A quantum dot of 13 unit cubes in two layers

Layer 1:
A B ·
C D E
F G ·

Layer 2:
H I ·
J K ·
L M ·

Layers are stacked along z, with x to the right and y up the page. Bound the lowest eigenvalue λ of the continuum −∇² in the union of A to M, with ψ = 0 on its surface. Which shared faces matter most to the lower bound?

Bounds are rounded outwards (lower ones down, upper ones up). Gaps and losses come from the printed bounds.

Enlarging the dot lowers λ, so the enclosing 3×3×2 box gives λ ≥ π²(1/9 + 1/9 + 1/4) ≥ 4.660. The ball of the same volume 13, with a radius just under 1.4587, lies lower too (Faber–Krahn), so λ ≥ π²/1.4587² ≥ 4.638. Along a wall-to-wall chord of length ℓ, the kinetic energy is at least π²/ℓ² per unit probability. Summed over the axis-parallel chords through a point, 1/ℓ² is 1/9 + 1/9 + 1/4 = 17/36 in C and D; 1/9 + 1/4 + 1/4 = 11/18 in A, B, F, G, H, I, J, K, L and M; 1/9 + 1 + 1 = 19/9 in E. So λ ≥ 17π²/36 ≥ 4.660.

A plane section, which costs at least its own lowest level (certified separately), can replace two of the chords. Each cube then pays for its section and for the chord normal to it.

normal | sections and their lower bounds | a cheapest cube | λ ≥
x | ACFHJL, BDGIKM 3.56; E 19.73 | C: 3.56 + π²/9 | 4.65
y | CDEJK 4.69; ABHI, FGLM 4.93 | C: 4.69 + π²/9 | 5.78
z | ABCDEFG 3.26; HIJKLM 3.56 | A: 3.26 + π²/4 | 5.72

The inscribed 2×3×2 box ABCDFGHIJKLM gives λ ≤ 11π²/18 ≤ 6.032. A better trial state mixes the normalized ground states of two boxes, each extended by zero: u₁ on ABCDFGHIJKLM (2×3×2, level 6.032) and u₂ on CDE (3×1×1, level 20.84). Where they overlap, (∫uᵢuⱼ, ∫∇uᵢ·∇uⱼ) is (0.348, 1.63) for u₁u₂. These are rounded to the safe side, and ψ = 25u₁ + u₂ has ∫ψ² ≥ 643.4 and ∫|∇ψ|² ≤ 3872.34, so λ ≤ 6.019.

Hersch's method gives each shared face its own number p, and adds p∫ψ² over that face to the energy on one side and −p∫ψ² on the other, which changes nothing in total. Each cube then separates into intervals with these Robin coefficients at their ends (∞ at walls), and λ is at least the lowest cube's level. The table gives each interval's two coefficients and its ground state, with rounded constants and coordinates measured within the cube, and adds up the exact levels, each rounded down.

cube | x ends: ground state | y | z | level ≥
A | (∞, −0.12): sin(1.49x) | (−0.58, ∞): sin(1.08(1−y)) | (∞, 0.02): sin(1.58z) | 2.221 + 1.159 + 2.507 = 5.887
B | (0.12, ∞): sin(1.64(1−x)) | (−0.8, ∞): sin(0.759(1−y)) | (∞, 0.07): sin(1.61z) | 2.701 + 0.576 + 2.605 = 5.882
C | (∞, −0.04): sin(1.54x) | (0.58, 0.58): cos(1.03y − 0.51) | (∞, −0.02): sin(1.56z) | 2.386 + 1.056 + 2.427 = 5.869
D | (0.04, 3.72): sin(1.27(1−x) + 0.33) | (0.8, 0.8): cos(1.19y − 0.59) | (∞, 0.2): sin(1.69z) | 1.619 + 1.407 + 2.851 = 5.877
E | (−3.72, ∞): sinh(3.72(1−x)) | (∞, ∞): sin(πy) | (∞, ∞): sin(πz) | −13.806 + 9.869 + 9.869 = 5.932
F | (∞, −0.12): sin(1.49x) | (∞, −0.58): sin(1.08y) | (∞, 0.02): sin(1.58z) | 2.221 + 1.159 + 2.507 = 5.887
G | (0.12, ∞): sin(1.64(1−x)) | (∞, −0.8): sin(0.759y) | (∞, 0.07): sin(1.61z) | 2.701 + 0.576 + 2.605 = 5.882
H | (∞, −0.05): sin(1.54x) | (−0.61, ∞): sin(1.04(1−y)) | (−0.02, ∞): sin(1.56(1−z)) | 2.366 + 1.082 + 2.427 = 5.875
I | (0.05, ∞): sin(1.60(1−x)) | (−0.65, ∞): sin(0.990(1−y)) | (−0.07, ∞): sin(1.52(1−z)) | 2.566 + 0.979 + 2.325 = 5.870
J | (∞, −0.1): sin(1.50x) | (0.61, 0.61): cos(1.05y − 0.53) | (0.02, ∞): sin(1.58(1−z)) | 2.263 + 1.105 + 2.507 = 5.875
K | (0.1, ∞): sin(1.63(1−x)) | (0.65, 0.65): cos(1.08y − 0.54) | (−0.2, ∞): sin(1.43(1−z)) | 2.663 + 1.170 + 2.050 = 5.883
L | (∞, −0.05): sin(1.54x) | (∞, −0.61): sin(1.04y) | (−0.02, ∞): sin(1.56(1−z)) | 2.366 + 1.082 + 2.427 = 5.875
M | (0.05, ∞): sin(1.60(1−x)) | (∞, −0.65): sin(0.990y) | (−0.07, ∞): sin(1.52(1−z)) | 2.566 + 0.979 + 2.325 = 5.870

Hence λ ≥ 5.869, set by C, which beats the planes' 5.78. Subdividing tightens this. Each row below uses the optimal p on its grid for the lower bound, and Rayleigh–Ritz with piecewise triquadratic functions for the upper one. Graded parts grow as 1:3:5 from both ends.

parts per side | numbers p | functions | lower | upper | gap/upper | time
1 | 21 | 47 | 5.878 | 6.005 | 2.1% | 8 ms
2 equal | 240 | 575 | 5.900 | 5.959 | 0.99% | 30 ms
4 equal | 2208 | 5567 | 5.923 | 5.951 | 0.47% | 0.4 s
4 graded | 2208 | 5567 | 5.931 | 5.949 | 0.30% | 0.5 s
6 graded | 7776 | 19967 | 5.9385 | 5.9473 | 0.15% | 5.0 s

The undivided cubes give 5.878 with optimal p. Here one face at a time is held at p = 0, a plain Neumann cut, and the others are re-optimized.

face | size of its best p | λ ≥ | loss
D–E | 3.73 | 5.536 | 0.342
B–D or D–G | 0.80 | 5.792 | 0.086
I–K or K–M | 0.65 | 5.829 | 0.049
H–J or J–L | 0.61 | 5.838 | 0.040
A–C or C–F | 0.58 | 5.842 | 0.036
D–K | 0.20 | 5.863 | 0.015
J–K | 0.09 | 5.875 | 0.003
A–B or F–G | 0.12 | 5.877 | 0.001
C–D | 0.04 | 5.878 | <0.001
B–I or G–M | 0.07 | 5.878 | <0.001
H–I or L–M | 0.06 | 5.878 | <0.001
C–J | 0.02 | 5.878 | <0.001
A–H or F–L | 0.01 | 5.878 | <0.001